Weighted clusters for the spin-1 XY model on the anisotropic kagome lattice, J = (1, −1), Δ = 0

Spins 1 sit on the infinite anisotropic kagome lattice. Its 2D cell has three sites (A, B1, B2), and B1(0,1) is B1 shifted by (0,1) cells. Each cell's six bonds form two symmetry classes:
class 1, J₁ = 1: A–B1, A–B1(0,1), A–B2, A–B2(−1,1) (making a connected net)
class 2, J₂ = −1: B1–B2, B1–B2(−1,0) (making chains)
H = Σ J (SˣᵢSˣⱼ + SʸᵢSʸⱼ + Δ SᶻᵢSᶻⱼ) counts each bond once, with Δ = 0 and ħ = 1. Bound the ground-state energy per site, e.

Bounds are rounded outwards (lower ones down, upper ones up), and the levels in the term-by-term sum down. Unless stated otherwise, gaps and percentages come from the printed numbers.

Let t₁, t₂ be the means of ⟨SˣSˣ + SʸSʸ⟩ over each class and z₁, z₂ those of ⟨SᶻSᶻ⟩ over each class. Then e = (4/3)t₁ − (2/3)t₂. One bond splits by its total Sᶻ, with levels ±√2, 0, −1, 1, 0 in class 1; ±√2, 0, 1, −1, 0 in class 2. Term by term, e ≥ −2 × 1.4143 = −2.8286.

Any state bounds e from above. These repeat a unit along the given cell vectors, perhaps with commuting or disjoint gates on top, so that interval arithmetic can evaluate them on the infinite lattice.
optimized unit | repeated by | e ≤
three unentangled spins | (1,0) (0,1) | −2 + 10⁻⁶
three spins with 6 commuting gates exp(−iθSᶻSᶻ), one a bond, in local axes | (1,0) (0,1) | −2.0814
one 10-site and one 8-site cluster | (2,−2) (1,2) | −2.0591
one 9-site cluster joined by three 3-site gates | (1,1) (1,−2) | −2.0911

For Anderson's cluster bound, spread one cell's total couplings, 4 for t₁, −2 for t₂, 0 for z₁ and 0 for z₂, over the matching terms in a cluster, to make an operator W. Averaged over its symmetry copies, ⟨W⟩ = 3e in the ground state, so e ≥ λ/3 for its lowest eigenvalue λ. The weights can be tuned, and other terms added with weights that cancel over equivalent places, since neither changes that average. These are five of 34 clusters tried with tuned weights, each the best trade-off of bound and simplicity in its size range, except III, picked as a weaker contrast:
I, a class-1 bond with two of its five neighbours: A, B1, B2, A(0,−1)
II, B1 with its four neighbours: B1, A, A(0,−1), B2, B2(−1,0)
III, a hexagon: A, B2, B1(1,0), A(1,0), B2(0,1), B1(0,1)
IV, A with its four neighbours and two further sites: A, B1, B2, B1(0,1), B2(−1,1), B1(−1,1), A(−1,1)
V, A with its four neighbours and four further sites: A, B1, B2, B1(0,1), B2(−1,1), B1(−1,1), A(−1,1), B2(−1,0), A(0,−1)

The table has certified lower bounds on e, with the number of free weights in brackets. The gap is from a row's best bound to the best trial state's energy, relative to that energy's magnitude, 2.0911.
cluster | sites | bonds by class | equal weights | tuned weights | added one- and two-site terms | added three-site terms | gap | seconds
I | 4 | 3+1 | −2.3168 | −2.3048 (4) | −2.3043 (8) | −2.3043 (12) | 10% | 0.3
II | 5 | 4+2 | −2.2736 | −2.2398 (2) | −2.2390 (4) | −2.2390 (6) | 7.1% | 0.5
III | 6 | 4+2 | −2.2810 | none free | none free | none free | 9.1% | 0.3
IV | 7 | 6+3 | −2.2275 | −2.1780 (14) | −2.1723 (35) | −2.1722 (115) | 3.9% | 46
V | 9 | 8+4 | −2.2058 | −2.1588 (8) | −2.1549 (27) | not run | 3.1% | 15
On V, tuned weights close 41% of the gap from −2.2058 and added one- and two-site terms 3.4%. The 5 sites of II beat the 6 of III by 0.042.

Number the sites of V from 1 to 9. Each row's terms share its weight evenly.
for | terms | equal weight | mean in a ground state of that W | tuned weight
t₁ | 1–2, 1–5 | 1 | −1.020 | 3.6
t₁ | 1–3, 1–4 | 1 | −1.104 | 0
t₁ | 2–9, 5–7 | 1 | −1.095 | 0.9
t₁ | 6–7, 8–9 | 1 | −1.202 | −0.5
t₂ | 2–3, 4–5 | −1 | 1.100 | −0.6
t₂ | 2–8, 5–6 | −1 | 1.095 | −1.4
z₁ | 1–2, 1–5 | 0 | −0.077 | −1.6
z₁ | 1–3, 1–4 | 0 | −0.127 | 0.9
z₁ | 2–9, 5–7 | 0 | −0.118 | 0.2
z₁ | 6–7, 8–9 | 0 | −0.219 | 0.5
z₂ | 2–3, 4–5 | 0 | −0.125 | 0.3
z₂ | 2–8, 5–6 | 0 | −0.118 | −0.3
Equal weights let t₁ be −1.202 on 6–7 but −1.020 on the equivalent 1–2. Tuning gives these two terms the weights −0.25 and 1.8, and both means become −1.073 in a mixture of the tuned W's lowest states. For total Sᶻ = 0, 1, 2, 3, 4, W's lowest levels are −6.4768, −6.4516, −6.3623, −6.1783, −5.8662, and no other sector goes below the least of them. With these rounded weights, interval Cholesky factorization proves W ≥ −6.4769, so e ≥ −2.1590. The table's −2.1588 comes from a separate certificate, with the weights tuned to seven decimals.

That optimum still tells apart operators that the lattice makes equivalent. Added terms equalize the sets (a) and (b) in turn, each the best of up to four tried, using two of the 19 further free weights.
set | added terms | mean just before its turn | weight
(a) | SˣSˣ + SʸSʸ on 1–6, 1–8 | −1.011 | 0.3
(a) | SˣSˣ + SʸSʸ on 3–9, 4–7 | −1.052 | −0.3
(b) | (Sᶻ₁)² | 0.488 | 0.2
(b) | (Sᶻ₇)², (Sᶻ₉)² | 0.453 | −0.2
The twelve earlier weights are now 2.9, 0, 1.7, −0.6, −1, −1, −0.8, 1, −0.7, 0.5, 0, 0. With this rounding, W ≥ −6.4713, so e ≥ −2.1571, a gain of 0.0019. With unrounded weights, the two steps bring 56% and 44% of the gain. The table's −2.1549 comes from a separate certificate, with all 27 free weights tuned to seven decimals.

The best lower bound is the table's entry for V with added one- and two-site terms, whose certificate isn't printed. So −2.1549 ≤ e ≤ −2.0911, which is 0.0911 to 0.1549 below the unentangled state's −2. Quantum Monte Carlo on 972 sites at temperature 1/20 gives an uncertified −2.0999 ± 0.0007, 86% of the way from the lower bound to the upper.
uncertified mean | optimum of cluster V | best trial state | difference × coefficient in e
t₁ | −1.0710 | −1.0456 | 0.0339
t₂ | 1.0902 | 1.0456 | 0.0297
z₁ | −0.0927 | −0.0785 | 0.0000
z₂ | −0.0980 | −0.0785 | 0.0000
The last column adds up to 0.0636, which differs from cluster V's gap of 0.0638 owing to rounding.

Retuning cluster IV, without added terms, at other values of Δ gives these bounds, beside its uncertified means:
Δ | e ≥ | t₁ | t₂ | z₁ | z₂
−0.6 | −2.1630 | −1.06 | 1.12 | −0.07 | −0.16
−0.4 | −2.1636 | −1.07 | 1.12 | −0.08 | −0.14
−0.2 | −2.1684 | −1.08 | 1.11 | −0.09 | −0.12
0.2 | −2.1922 | −1.09 | 1.09 | −0.11 | −0.10
0.4 | −2.2106 | −1.09 | 1.07 | −0.12 | −0.08
0.8 | −2.2608 | −1.08 | 1.04 | −0.14 | −0.06
Used as a trial state at another Δ, the original ground state has energy e + ((4/3)z₁ − (2/3)z₂)(Δ), which can't be below that row's bound. Since e ≤ −2.0911, Δ = 0.8 gives (4/3)z₁ − (2/3)z₂ ≥ (−2.2608 + 2.0911)/0.8 ≥ −0.213 and Δ = −0.6 gives (4/3)z₁ − (2/3)z₂ ≤ (−2.1630 + 2.0911)/(−0.6) ≤ 0.120.